Ground-state bootstrap of a Kerr oscillator with one- and four-photon driving

A bosonic mode a has, with no cut-off on the number of quanta,
  H = 0.25a†³a³ − a†²a² − 6a†a − 3(a† + a) − 0.1(a†⁴ + a⁴).
Bound its lowest eigenvalue E₀ on both sides.

Bounds, including derived ones, are rounded outwards (lower ones down, upper ones up). Widths and growth factors come from the printed numbers, and keep two significant digits.

Means are taken in a ground state, averaged over complex conjugation, so they are real. The equation of motion is
  [a, H] = 0.75a†²a³ − 0.4a†³ − 2a†a² − 6a − 3
For y(m, n) = ⟨a†ᵐaⁿ⟩, stationarity is the recursion
  0.75(m − n) y(m + 2, n + 2) + 0.4n y(m + 3, n − 1) + 0.25(m − n)(3m + 3n − 11) y(m + 1, n + 1) − 0.4m y(m − 1, n + 3) + 0.6n(n − 1) y(m + 2, n − 2) + 0.25(m − n)(m² + mn + n² − 7m − 7n − 18) y(m, n) − 0.6m(m − 1) y(m − 2, n + 2) + 3n y(m, n − 1) − 3m y(m − 1, n) + 0.4n(n − 2)(n − 1) y(m + 1, n − 3) − 0.4m(m − 2)(m − 1) y(m − 3, n + 1) + 0.1n(n − 3)(n − 2)(n − 1) y(m, n − 4) − 0.1m(m − 3)(m − 2)(m − 1) y(m − 4, n) = 0
Some of its first cases, as ⟨[O, H]⟩ = 0, are
  O = a: 0.75⟨a†²a³⟩ − 0.4⟨a³⟩ − 2⟨a†a²⟩ − 6⟨a⟩ − 3 = 0
  O = a²: 1.5⟨a†²a⁴⟩ − 3.3⟨a†a³⟩ − 15.2⟨a²⟩ − 6⟨a⟩ = 0
  O = a†a²: 0.75⟨a†³a⁴⟩ + 0.4⟨a⁵⟩ − 0.8⟨a†a⁴⟩ − 0.5⟨a†²a³⟩ − 1.2⟨a³⟩ − 8⟨a†a²⟩ + 3⟨a²⟩ − 6⟨a†a⟩ = 0
  O = a³: 2.25⟨a†²a⁵⟩ − 1.5⟨a†a⁴⟩ − 1.2⟨a†²a³⟩ − 22.5⟨a³⟩ − 3.6⟨a†a²⟩ − 9⟨a²⟩ − 2.4⟨a⟩ = 0
No operator lowers the ground energy, so ⟨O†[H, O]⟩ ≥ 0:
  O = a: −0.75⟨a†³a³⟩ + 0.4⟨a⁴⟩ + 2⟨a†²a²⟩ + 6⟨a†a⟩ + 3⟨a⟩ ≥ 0
  O = a†: 0.75⟨a†³a³⟩ − 0.4⟨a⁴⟩ + 0.25⟨a†²a²⟩ − 10⟨a†a⟩ − 3⟨a⟩ − 6 ≥ 0
  O = a†a: 1.6⟨a⁴⟩ + 3⟨a⟩ ≥ 0
  O = a²: −1.5⟨a†⁴a⁴⟩ + 0.8⟨a†a⁵⟩ + 2.5⟨a†³a³⟩ + 1.2⟨a⁴⟩ + 14⟨a†²a²⟩ + 6⟨a†a²⟩ ≥ 0
  O = a†²: 1.5⟨a†⁴a⁴⟩ − 0.8⟨a†a⁵⟩ + 9.5⟨a†³a³⟩ − 2.8⟨a⁴⟩ − 11⟨a†²a²⟩ − 6⟨a†a²⟩ − 71⟨a†a⟩ − 12⟨a⟩ − 28 ≥ 0

For a short certificate, H equals −52.4 + v†Gv, where the positive pivots of G's Gaussian elimination show that it is a sum of squares:
  v = (a†a², a², a†a, a†², a, a†, 1), G = [0.25, 0.0863, −0.0863, 0, −1.485, −0.1022, 0.699; 0.0863, 0.23416, 0.2665, −0.1, −0.7954, −0.1311, −1.108; −0.0863, 0.2665, 1.435, −0.1643, 0.29312, −0.1539, −8.505; 0, −0.1, −0.1643, 0.05084, 0.1311, 0.04348, 0.7961; −1.485, −0.7954, 0.29312, 0.1311, 9.26284, 0.7427, −3.559; −0.1022, −0.1311, −0.1539, 0.04348, 0.7427, 0.1088, 0.62594; 0.699, −1.108, −8.505, 0.7961, −3.559, 0.62594, 52.18952], pivots ≈ 0.25, 0.20, 0.98, 0.0015, 0.0055, 0.0054, 0.41
So E₀ ≥ −52.4.

By themselves, squares O†O with O above degree 3 add nothing, since their leading terms can't cancel. They count in the rows that impose both ⟨O†O⟩ ≥ 0 and ⟨O†[H, O]⟩ ≥ 0. The table has the least and greatest ⟨H⟩ that the constraints allow, for all O up to a degree, from exactly checked semidefinite duals. The width between them is relative to 6.44, the best upper bound's gain over the best coherent state, whose energy is about −42.200.

constraints | free moments | lower | upper | width | seconds
squares only | 15 | −48.77 | none | — | 0.02
both, degree 3 | 19 | −48.722 | −15.18 | 5.2 | 0.07
both, degree 4 | 24 | −48.6431 | −23.88 | 3.8 | 0.1
both, degree 5 | 29 | −48.6384878 | −48.554 | 0.013 | 0.3
both, degree 6 | 34 | −48.63847953 | −48.63777 | 1.1×10⁻⁴ | 0.7
both, degree 7 | 39 | −48.63847953 | −48.63847951 | 3.1×10⁻⁹ | 1

A trial state with 70 oscillator states gives E₀ ≤ −48.63847952. With constraints left out at degree 5, each bound's distance from the opposite end of the best interval, [−48.63847953, −48.63847952], grows by the factor in brackets:

restriction | lower | upper
O above degree 3 only annihilates | −48.659 (×2500) | −19.48 (×350)
O above degree 3 has at most one creation operator | −48.6453 (×820) | −24.55 (×290)
⟨O†[H, O]⟩ ≥ 0 only to degree 4, stationarity kept | −48.638524 (×5.4) | −42.60 (×71)
⟨O†O⟩ only to degree 4 | −48.63942 (×110) | −44.42 (×50)

With ⟨H⟩ at most the trial state's energy, the constraints bound other means, beside uncertified values.

mean of | certified at degree 5 | an optimum with squares only
a†a | [5.87546, 5.87553] | 5.90
a†²a² | [30.00541, 30.00605] | 30.18
a† + a | [4.53014, 4.53024] | 4.44
a†² + a² | [8.65488, 8.65520] | 8.33

The best coherent state, rounded to a = 2.3, gives E₀ ≤ −42.111. On the Fock states |4⟩, |5⟩, |6⟩, |7⟩, |8⟩,
  H = [−30, −3√5, 0, 0, −0.4√105; −3√5, −35, −3√6, 0, 0; 0, −3√6, −36, −3√7, 0; 0, 0, −3√7, −31.5, −6√2; −0.4√105, 0, 0, −6√2, −20],
and the vector (0.38, 0.82, 1, 0.65, 0.26) gives E₀ ≤ −47.1. The ratio ⟨a†²a²⟩/⟨a†a⟩² is in [0.8691, 0.8693], so the number distribution is narrower than Poisson's. The variance of a + a† is in [0.8827, 0.8841], below the vacuum's 1.